Bounds on ground-state correlations in the spinless t–V model on a chain with four-rings and four sites per cell at n = 1/2

Spinless fermions move on an infinite one-dimensional lattice with sites A, B, C and D in each cell. Each cell's bonds, with the far end's cell offset in brackets, are of five types:
  α: A–C
  β: B–C
  γ: C–D
  δ: A–A(1)
  ζ: A–D(1), D–A(1)
Coordination numbers are 5 for A, 1 for B, and 3 for C and D.

  H = Σ_bonds [−t T_ij + V q_i q_j],

with T_ij = c†_i c_j + h.c. and q_i = n_i − ½. Here t = 1 and V = 2. There are n = 1/2 fermions per site, or 2 per cell, and e is the ground-state energy per site. What can be proved about ⟨q(A0) q(D1)⟩ and ⟨T(A0,D1)⟩ and about other local means, in any ground state averaged over the translations and point symmetries of H? Sites are named by position, so B1 is site B of cell 1.

Bounds and proved ranges are rounded outwards (lower ends down, upper ends up). Percentages and ratios come from the printed numbers.

Averaging also over the particle–hole symmetry changes none of the means bounded here. The state's expectation values (moments) have the given density, and obey four more kinds of constraint. Minimizing and maximizing a mean over all symmetric moments that do so is a semidefinite program, whose dual certifies the range.

Positivity: ⟨O†O⟩ ≥ 0 for every O on one bond, and for all linear combinations of the following. Operators are taken from windows: those of radius 0 to 7, counted in bonds, around the site C0 hold 1, 4, 8, 14, 22, 30, 38 and 46 sites. The largest supplies c_i. That of radius 3 supplies n_i; c†_i c_j; c_i c_j; q_i c_j. Here a pair i, j is a bond. Adjoints are included. Positivity is also imposed for all O on the sites A0 A1 B1 C1 D1 A2. These involve 541 moments and give e ≥ −1.0682.

Energy: a ground state lies below every trial state. Uncorrelated sites, filled at random, have energy 0. A Hartree–Fock state in a doubled cell (densities that differ by up to 0.83 on equivalent sites) gives e ≤ −1.0348. Matrix-product states of bond dimension 16 and 40 give e ≤ −1.0383 and −1.0384. So the moments' energy is held below −1.0384.

Stationarity: ⟨[H, O]⟩ = 0 for every number-conserving O. A search among O of low degree gave 28 independent equations with no new moments, raising the bound to −1.0643. Examples follow.
O = q_k c†_i c_j − h.c., with i = C0, j = D0, k = B0, gives after merging equivalent terms
  2⟨q(B0) q(C0)⟩ − 2⟨q(B0) q(D0)⟩ + 0.5⟨T(C0,D0)⟩ − ⟨q(B0) T(A0,D0)⟩ − ⟨q(C0) T(B0,D0)⟩ + 2⟨q(B0) T(C0,A1)⟩ + 2⟨q(A0) q(B0) T(C0,D0)⟩ − 4⟨q(B0) q(A1) T(C0,D0)⟩ = 0.
From the best trial state's unrounded means these terms are about −0.45, −0.29, 0.16, 0.03, 0.07, 0.08, 0.13 and 0.27, which cancel to two decimals. Without stationarity, the moments found at the lowest and highest ⟨q(A0) q(D1)⟩ make it −0.29 and 0.29.
O = q_k c†_i c_j − h.c., with i = C0, j = A0, k = B0, gives after merging equivalent terms
  −2⟨q(A0) q(B0)⟩ + 0.5⟨T(A0,C0)⟩ + 2⟨q(B0) q(C0)⟩ − ⟨q(C0) T(A0,B0)⟩ − ⟨q(B0) T(A0,D0)⟩ + 2⟨q(B0) T(C0,A1)⟩ + 2⟨q(B0) T(C0,D1)⟩ + 2⟨q(B0) q(D0) T(A0,C0)⟩ − 4⟨q(B0) q(A1) T(A0,C0)⟩ − 4⟨q(B0) q(D1) T(A0,C0)⟩ = 0.
From the best trial state's unrounded means these terms are about −0.2927, 0.1099, −0.4496, 0.0508, 0.0345, 0.0789, 0.0256, 0.0962, 0.1768 and 0.1696, which cancel to four decimals. Without stationarity, the moments found at the lowest and highest ⟨q(A0) q(D1)⟩ make it −0.23 and 0.19.

Stability: the state is a ground state of H − μN for some chemical potential μ, so ⟨O†[H − μN, O]⟩ ≥ 0. This is imposed for linear combinations of one-site operators from the window of radius 3. Particle–hole symmetry allows μ = 0, so they may add or remove particles. For Hermitian O it is the sum rule ⟨[O, [H, O]]⟩ ≥ 0:
  O = q(A0) gives ⟨T(A0,C0)⟩ + 2⟨T(A0,A1)⟩ + 2⟨T(A0,D1)⟩ ≥ 0.

The table has the proved ranges as constraints are added, and then as some are weakened again.
constraints | ⟨q(A0) q(D1)⟩ | ⟨T(A0,D1)⟩ | seconds
single bonds and energy | −0.250 to 0.250 | −1.000 to 1.000 | <0.1
positivity and energy | −0.224 to −0.131 | 0.171 to 0.527 | 0.9
+ stationarity | −0.209 to −0.144 | 0.221 to 0.499 | 1
+ stability | −0.209 to −0.144 | 0.221 to 0.499 | 1
no energy ceiling | −0.242 to 0.026 | −0.092 to 0.596 | 1
no energy ceiling and no stability | −0.250 to 0.250 | −0.595 to 0.615 | 0.9
For ⟨q(A0) q(D1)⟩, stationarity narrows the range by 30%. With no ceiling it is 4.1 times as wide, and there stability cuts 46% of the range. For ⟨T(A0,D1)⟩, stationarity narrows the range by 22%. With no ceiling it is 2.5 times as wide, and there stability cuts 43% of the range.

With all constraints, the proved ranges are these, beside uncertified values.
mean | bonds apart | proved range | best trial state | mean field
⟨T(A0,D1)⟩ | 1 | 0.221 to 0.499 | 0.304 | 0.290
⟨T(A0,A1)⟩ | 1 | 0.055 to 0.305 | 0.179 | 0.179
⟨T(C0,D0)⟩ | 1 | 0.208 to 0.382 | 0.317 | 0.317
⟨T(B0,C0)⟩ | 1 | 0.545 to 0.858 | 0.681 | 0.668
⟨T(A0,C0)⟩ | 1 | 0.120 to 0.312 | 0.220 | 0.217
⟨q(A0) q(D1)⟩ | 1 | −0.209 to −0.144 | −0.190 | −0.193
⟨q(A0) q(C0)⟩ | 1 | −0.166 to −0.077 | −0.141 | −0.142
⟨q(A0) q(A1)⟩ | 1 | −0.212 to −0.090 | −0.174 | −0.179
⟨q(B0) q(C0)⟩ | 1 | −0.232 to −0.180 | −0.225 | −0.225
⟨q(C0) q(D0)⟩ | 1 | −0.175 to −0.093 | −0.154 | −0.156
⟨q(A0) q(A2)⟩ | 2 | 0.068 to 0.205 | 0.164 | 0.170
⟨q(A0) q(B0)⟩ | 2 | 0.062 to 0.171 | 0.146 | 0.148
⟨q(B0) q(D0)⟩ | 2 | 0.067 to 0.165 | 0.145 | 0.147
⟨q(A0) q(C1)⟩ | 2 | 0.059 to 0.152 | 0.126 | 0.129
⟨q(A0) q(D0)⟩ | 2 | 0.076 to 0.201 | 0.165 | 0.170
⟨q(C0) q(D1)⟩ | 2 | 0.028 to 0.162 | 0.127 | 0.131

The ranges prove, for instance, ⟨T(B0,C0)⟩ > ⟨T(A0,D1)⟩, ⟨T(B0,C0)⟩ > ⟨T(A0,A1)⟩, ⟨T(B0,C0)⟩ > ⟨T(C0,D0)⟩ and ⟨T(B0,C0)⟩ > ⟨T(A0,C0)⟩. They exclude none of the mean-field values. The energy itself is known to 2.5% of the 1.0384 gained over the uncorrelated sites: −1.0643 ≤ e ≤ −1.0384.